Stability against breakup of charges (+5, −1, −1, −1, −2) of masses (5, 3, 1, 1, 1)

Five point charges move in continuous three-dimensional space, with H = Σ pᵢ²/2mᵢ + Σᵢ<ⱼ qᵢqⱼ/rᵢⱼ and ħ = 1. Particles 1 to 5 have charges +5, −1, −1, −1, −2 and masses 5, 3, 1, 1, 1. E is the bottom of the spectrum, at zero total momentum, with identical particles symmetric in space. Labels such as 12 name groups of particles. Is there a bound state, and by how much?

All bounds are rounded outwards (lower ones down, upper ones up). Percentages come from the printed numbers and, except the first trial function's, are rounded down.

By the HVZ theorem the continuum starts at the lowest breakup into two fragments. A trial energy proves binding only against lower bounds on those. A fragment with no attraction counts as 0, and a pair with attraction −g/r and ν = 1/mᵢ + 1/mⱼ has −g²/(2ν). Triples are bounded below by a verified local energy (Barta) or by their pairs, and quadruples by a splitting into triples. Upper bounds come from Gaussians or from their own breakups. Rounded outwards:
12: g = 5, ν = 8/15, energy [−23.438, −23.437]
13, 14: g = 5, ν = 1.2, energy [−10.417, −10.416]
15: g = 10, ν = 1.2, energy [−41.667, −41.666]
123, 124: [−30.841, −30.759], at least 31% below its pair 12
125: [−55.078, −54.984], at least 31% below its pair 15
134: [−18.403, −18.377], at least 76% below its pair 13
135, 145: [−46.188, −46.107], at least 10% below its pair 15
1234: [−36.119, −35.934]
1235, 1245: [−57.565, −57.223]
1345: [−49.087, −48.852]

The breakups, up to symmetry, are:
fragments | their charges | energy
1235 + 4 | +1, −1 | [−57.565, −57.223]
125 + 34 | +2, −2 | [−55.078, −54.984]
1345 + 2 | +1, −1 | [−49.087, −48.852]
135 + 24 | +2, −2 | [−46.188, −46.107]
234 + 15 | −3, +3 | [−41.667, −41.666]
1234 + 5 | +2, −2 | [−36.119, −35.934]
123 + 45 | +3, −3 | [−30.841, −30.759]
345 + 12 | −4, +4 | [−23.438, −23.437]
134 + 25 | +3, −3 | [−18.403, −18.377]
235 + 14 | −4, +4 | [−10.417, −10.416]
2345 + 1 | −5, +5 | 0
The lowest is 1235 + 4. If the lowest breakup has oppositely charged fragments, their 1/r tail binds them. Here every breakup is of that type. So the system is bound whatever a trial function gives.

A first trial function is exp(−Σ aᵢⱼrᵢⱼ²), with a₁₂ = 19, a₁₃ = a₁₄ = 0.64, a₁₅ = 17 and the rest zero. Its kinetic energy is (3/2)Σaν ≈ (3/2)(19 × 8/15 + 2 × 0.64 × 1.2 + 17 × 1.2) ≈ 48.1. Each ⟨1/r⟩ is √(8/(πΩ)), where Ω is the pair's resistance in a network of conductances aᵢⱼ: Ω₁₂ = 0.05263, Ω₁₃ = Ω₁₄ = 1.563, Ω₁₅ = 0.05882, Ω₂₃ = Ω₂₄ = 1.615, Ω₂₅ = 0.1115, Ω₃₄ = 3.125, Ω₃₅ = Ω₄₅ = 1.621. The potential energy is −5 × 6.956 − 10 × 1.276 − 10 × 6.580 + 2 × 1.256 + 2 × 4.779 + 0.9027 + 4 × 1.253 ≈ −95.4. The total, about −47.3, is 18% short of −57.565.

Sums of such Gaussians, symmetrized and with every aᵢⱼ locally optimized as a random search adds terms, under a growing cap on their widths, give in ball arithmetic the upper bounds U. Margins are relative, and rounded down.
Gaussians | U | margin below −57.565 | below −57.223 (no proof) | seconds
1 | −47.8 | −17.0% | −16.5% | 0.03
4 | −56.2 | −2.38% | −1.79% | 0.1
12 | −57.7 | 0.234% | 0.833% | 0.8
35 | −58.145 | 1.00% | 1.61% | 2.1
100 | −58.222 | 1.14% | 1.74% | 6.0
300 | −58.233 | 1.16% | 1.76% | 32

U first passes −57.565 with 12 Gaussians. The system is bound, by at least 0.668. A separate splitting of H into triples gives E ≥ −58.98, so the binding energy is at most 1.76.

In the last trial state (⟨1/r⟩ is rounded so as to raise the energy, and ⟨r⟩ is uncertified):
pairs | qᵢqⱼ | ⟨1/r⟩ | ⟨r⟩ | ⟨r⟩ of the pair alone
12 | −5 | 8.3101 | 0.187 | 0.160
13, 14 | −5 | 1.9652 | 0.849 | 0.360
15 | −10 | 7.6747 | 0.200 | 0.180
23, 24 | +1 | 1.7999 | 0.867 | –
25 | +2 | 4.9028 | 0.276 | –
34 | +1 | 1.0812 | 1.28 | –
35, 45 | +2 | 1.7495 | 0.879 | –